8 to 58 fermions held together by gravity

N identical fermions move in the three-dimensional continuum at zero total momentum, with H = Σpᵢ²/2m + Σv(rᵢⱼ) over all pairs and v(r) = −1/r. Units are ħ = m = 1. They have two spin states. Bound the bottom E of the spectrum when these hold 4 + 4, 9 + 7 or 35 + 23 particles.

Bounds are rounded outwards (lower ones down, upper ones up), with each boson energy in the summary rounded up. Gaps come from the printed numbers.

Pairs. At zero total momentum H is the sum over pairs of ap² + v with a = 2/N (Hall–Post), so an even pair is above that operator's lowest even level, and an odd pair above its lowest odd one (0 if there is none). Even pairs outnumber odd ones by at most Σ(column − row) over the Young diagram whose columns are the spin populations.
Stars. H is also half the sum, over each choice of a central particle, of the others moving independently around it in ap² + v with a = 1/(N − 1) (Lévy-Leblond). They must fill its levels by Pauli's rule. Let Fₙ be the sum of the lowest n states; labels such as 1p count the levels within a partial wave. A spin state with n particles then contributes [(N − n)Fₙ + nFₙ₋₁]/2.
Upper bounds come from determinants of oscillator orbitals, the lowest being exp(−r²/2s), filled in the order x, y, z, xx, xy, xz, yy, …. With Q quanta, their internal kinetic energy is (Q + (3/2)(N − 1))/2s, and their potential energy is a sum of Talmi integrals Iₖ, the means of v in the densities r²ᵏ exp(−r²/2s). As v is concave in r², any tangent α + λr² lies above it, and that solvable problem bounds E from the same side (envelope theory).

N = 4 + 4. At a = 1/4 the even and odd levels are −1 and −1/4. The diagram gives −8, so at least 18 of the 28 pairs are odd, and E ≥ 10 × (−1) + 18 × (−1/4) ≥ −14.50. At a = 1/7 the lowest states are at or above −7/4 (1s) and −7/16 (2s, 1p ×3), so E ≥ 4 F₄ + 4 F₃ = 4 × (−49/16) + 4 × (−21/8) ≥ −22.75. The determinant has Q = 6 and ⟨H⟩ = 8.25/s + (31/4)I₀ + (33/2)I₁ + (15/4)I₂. At s = 0.993, I₀, I₁, … ≈ −0.8007, −0.5338, −0.4270, so ⟨H⟩ ≈ 8.31 − 16.61 and E ≤ −8.30. The tangent at r = 2.78 has α ≈ −0.53957 and λ ≈ 0.023272, so E ≤ 28α + 16.5√(16λ) ≤ −5.03.

N = 9 + 7. At a = 1/8 the even and odd levels are −2 and −1/2. The diagram gives −50, so at least 85 of the 120 pairs are odd, and E ≥ 35 × (−2) + 85 × (−1/2) ≥ −112.5. At a = 1/15 the lowest states are at or above −15/4 (1s), −15/16 (2s, 1p ×3) and −5/12 (3s, 2p ×3), so E ≥ 3.5 F₉ + 4.5 F₈ + 4.5 F₇ + 3.5 F₆ = 3.5 × (−55/6) + 4.5 × (−35/4) + 4.5 × (−25/3) + 3.5 × (−95/12) ≥ −136.7. The determinant has Q = 22 and ⟨H⟩ = 22.25/s + (167/8)I₀ + (1099/16)I₁ − (157/16)I₂ + (545/16)I₃ + (99/16)I₄. At s = 0.492, I₀, I₁, … ≈ −1.1375, −0.75834, −0.60668, −0.52001, −0.46223, so ⟨H⟩ ≈ 45.22 − 90.45 and E ≤ −45.2. The tangent at r = 2.2 has α ≈ −0.6818 and λ ≈ 0.04696, so E ≤ 120α + 44.5√(32λ) ≤ −27.2.

N = 35 + 23. At a = 1/29 the even and odd levels are −29/4 and −29/16. The diagram gives −825, so at least 1239 of the 1653 pairs are odd, and E ≥ 414 × (−29/4) + 1239 × (−29/16) ≥ −5248. At a = 1/57 the lowest states are at or above −57/4 (1s), −57/16 (2s, 1p ×3), −19/12 (3s, 2p ×3, 1d ×5), −57/64 (4s, 3p ×3, 2d ×5, 1f ×7) and −57/100 (5s, 4p ×3, 3d ×5), so E ≥ 11.5 F₃₅ + 17.5 F₃₄ + 17.5 F₂₃ + 11.5 F₂₂ = 11.5 × (−1197/20) + 17.5 × (−1482/25) + 17.5 × (−3249/64) + 11.5 × (−399/8) ≥ −3188. The determinant has Q = 162 and ⟨H⟩ ≈ 123.75/s − 729.6/√s. At s = 0.115, ⟨H⟩ ≈ 1076 − 2151 and E ≤ −1075. The tangent at r = 1.3 has α ≈ −1.154 and λ ≈ 0.2276, so E ≤ 1653α + 247.5√(116λ) ≤ −635.

Summary. The first bound puts every pair in the even level. The gap is between the best lower bound and the upper one, relative to the size of the lower bound.
N | no Pauli rule | parity | stars | upper bound | gap
4 + 4 | −28.00 | −14.50 | −22.75 | −8.30 | 43% (parity)
9 + 7 | −240.0 | −112.5 | −136.7 | −45.2 | 60% (parity)
35 + 23 | −11985 | −5248 | −3188 | −1075 | 66% (stars)
Subtracting the energy of a Gaussian state of as many bosons proves that antisymmetry costs at least −14.50 + 23.76 = 9.26 for N = 8, −112.5 + 203.7 = 91.2 for N = 16 and −3188 + 10172 = 6984 for N = 58.